Weighted cluster bounds for the Kondo–Heisenberg model on the breathing kagome lattice at n = 1

Spin-½ electrons move on an infinite two-dimensional lattice with sites A, B and C in each cell. Each site i also has a localized spin ½, labelled i′. Each cell's bonds, with the far end's cell offset in brackets, are of two types:
  α (up triangles): A–B, A–C, B–C, with t = 1, J′ = 0.2
  β (down triangles): B–A(1,0), C–A(0,1), B–C(1,−1), with t = 0.8, J′ = 0.13
Each site has four bonds.

  H = Σ_bonds [−t T_ij + J′ S_i′·S_j′] + Σ_sites J_K S_i·S_i′,

with T_ij = Σ_σ (c†_iσ c_jσ + h.c.), n_i = n_i↑ + n_i↓ and S_i the spin at i. Here J_K = 3. There is n = 1 electron per site, and e is the ground-state energy per site. How well do clusters of 2 to 5 sites bound e from below?

Bounds are rounded outwards (lower ones down, upper ones up), and levels are rounded down unless marked “about”. Unless stated otherwise, gaps and percentages come from the printed numbers.

Single bonds. Sharing each site's terms equally among its bonds writes H as a sum of two-site operators h.
  α, 3 per cell: h = −T_12 + 0.2 S_1′·S_2′ + 0.75(S_1·S_1′ + S_2·S_2′). With N = 0 to 4 electrons the lowest levels are −0.15, −0.2375 − 0.075√229 ≥ −1.3725, −2.2874, −0.2375 − 0.075√229 ≥ −1.3725 and −0.15.
  β, 3 per cell: h = −0.8 T_12 + 0.13 S_1′·S_2′ + 0.75(S_1·S_1′ + S_2·S_2′). The levels are −0.0975, −1.1980, −1.8879, −1.1980 and −0.0975.
The minima add, so e ≥ [3 × (−2.2874) + 3 × (−1.8879)]/3 = −4.1753.

Upper bounds come from trial states. Uncorrelated sites, filled at random so as to minimize just the on-site terms, have energy −2.25. A Fermi sea among frozen local spins (hardly any net spin) gives e ≤ −1.7538. Separate strips holding 5/6 of the bonds, in matrix-product states of bond dimension 120, give e ≤ −2.5918. A gap is the distance from a lower bound to −2.5918, relative to the energy −2.25 + 2.5918 = 0.3418 gained over the uncorrelated sites.

Anderson's clusters. Averaging a ground state over the lattice's symmetries keeps its energy and gives equivalent terms equal means. All sites are equivalent. So if a cluster operator h has the same total coefficient, for each type of term, as one cell of H − μ Σ n_i, then 3e − 3μ = ⟨h⟩, which is at least the lowest level λ of h over all sectors of particle number and Sᶻ. Each bound has its own best μ, and a cluster's means refer to a mixture of the lowest states of h with the right density. The table gives the lower bound on e when each total is shared equally, and when the shares are optimized. Sites are named by position, so B10 is site B of cell (1,0).
row | sites | shape | bonds | largest sector | equal weights | optimized | gap | seconds
(a) | A01 B01 C10 | path | 1α 1β | 56 | −3.5574 | −3.2377 | 189% | <0.1
(b) | A00 B00 C00 A01 | triangle, one dangling site | 3α 1β | 346 | −3.2866 | −2.8952 | 89% | 0.5
(c) | A01 B01 C01 C10 A11 | two triangles | 3α 3β | 2252 | −2.9060 | −2.6907 | 29% | 2
Optimized, (b) with 4 sites beats every equal-weight row.

Number the sites as listed, from 1. Row (a) has bonds α 12, β 23. Its optimized weights, at μ = 0, round to
  h = −3 T_12 − 2.4 T_23 + 0.44 S_1·S_1′ + 8.67 S_2·S_2′ − 0.11 S_3·S_3′ + 0.6 S_1′·S_2′ + 0.39 S_2′·S_3′.
With 0, 1, 2, … electrons the lowest levels are about −0.51, −8.30, −9.702, −9.716, −9.702, −8.30, −0.51. The proved minimum gives e ≥ −9.7156/3 ≥ −3.2386. A separate certificate, not shown, has less rounded coefficients, and its own minimum over all particle numbers gives −3.2377.

Row (b) has bonds α 12 13 23, β 34. Its optimized weights, at μ = −0.17, round to
  h = −0.09 T_12 − 2.91(T_13 + T_23)/2 − 2.4 T_34 + 8.52 S_3·S_3′ + 0.48 S_4·S_4′ + 0.05 S_1′·S_2′ + 0.55(S_1′·S_3′ + S_2′·S_3′)/2 + 0.39 S_3′·S_4′ − 0.18(n_1 + n_2)/2 + 0.27 n_3 + 0.42 n_4.
The levels are about −0.39, −7.48, −8.175, −8.175, −8.176, −8.176, −8.176, −6.97, 0.63. The proved minimum gives e ≥ [−8.1760 − 0.17 × 3]/3 ≥ −2.8954. A separate certificate with less rounded coefficients gives −2.8952.

Row (c) has bonds α 12 13 23, β 24 25 45. In its certificate, at μ = 0.02, h is the sum over rows of the coefficient times the average of the operators.
operators | equal share | mean at equal shares (uncertified) | optimized coefficient, rounded
T_ij on α bonds, total −3:
  T_12, T_23 | 2/3 | 0.70 | −2.88
  T_13 | 1/3 | 0.78 | −0.12
T_ij on β bonds, total −2.4:
  T_24, T_25 | 2/3 | 0.57 | −2.39
  T_45 | 1/3 | 0.65 | −0.01
S_i·S_i′, total 9:
  S_1·S_1′, S_3·S_3′ | 2/5 | −0.54 | 0.62
  S_2·S_2′ | 1/5 | −0.45 | 8.32
  S_4·S_4′, S_5·S_5′ | 2/5 | −0.61 | 0.06
S_i′·S_j′ on α bonds, total 0.6:
  S_1′·S_2′, S_2′·S_3′ | 2/3 | −0.15 | 0.44
  S_1′·S_3′ | 1/3 | −0.19 | 0.16
S_i′·S_j′ on β bonds, total 0.39:
  S_2′·S_4′, S_2′·S_5′ | 2/3 | −0.12 | 0.31
  S_4′·S_5′ | 1/3 | −0.14 | 0.08
n_i, total −0.06:
  n_1, n_3 | 2/5 | 1.00 | −0.08
  n_2 | 1/5 | 0.98 | 0.04
  n_4, n_5 | 2/5 | 1.01 | −0.02
The levels are about −0.26, −7.37, −7.85, −8.07, −8.126, −8.132, −8.126, −8.109, −7.83, −7.53, −0.38. The proved minimum gives e ≥ [−8.1322 + 0.02 × 3]/3 ≥ −2.6908. A separate certificate with less rounded coefficients gives −2.6907. Equal weights let ⟨S_2·S_2′⟩ exceed ⟨S_4·S_4′⟩ by 0.16, and the optimum brings both to about −0.57.

Reweighting (c) gains 0.2153, or 69% of its gap at equal weights. By the unrounded bounds of separate runs, reweighting only S_i·S_i′ with S_i′·S_j′ gives 43% of that gain, only T_ij gives 1% and only n_i gives under 1%. Reweighting all but S_i·S_i′ with S_i′·S_j′ gives 1%, all but T_ij gives 43% and all but n_i gives over 99%.

The gap 0.0989 of (c) splits among the terms of H by the difference of their uncertified means:
term | coefficient per site | mean in the bound | in the best trial state | part of the gap
T_ij on α bonds | −1 | 0.5532 | 0.4742 | 0.079
T_ij on β bonds | −0.8 | 0.4911 | 0.2415 | 0.200
S_i·S_i′ | 3 | −0.5692 | −0.6339 | −0.194
S_i′·S_j′ on α bonds | 0.2 | −0.1137 | −0.0888 | 0.005
S_i′·S_j′ on β bonds | 0.13 | −0.1097 | −0.0388 | 0.009

Result: −2.6907 ≤ e ≤ −2.5918, a gap of 29%. The lower bound comes from the separate certificate for row (c).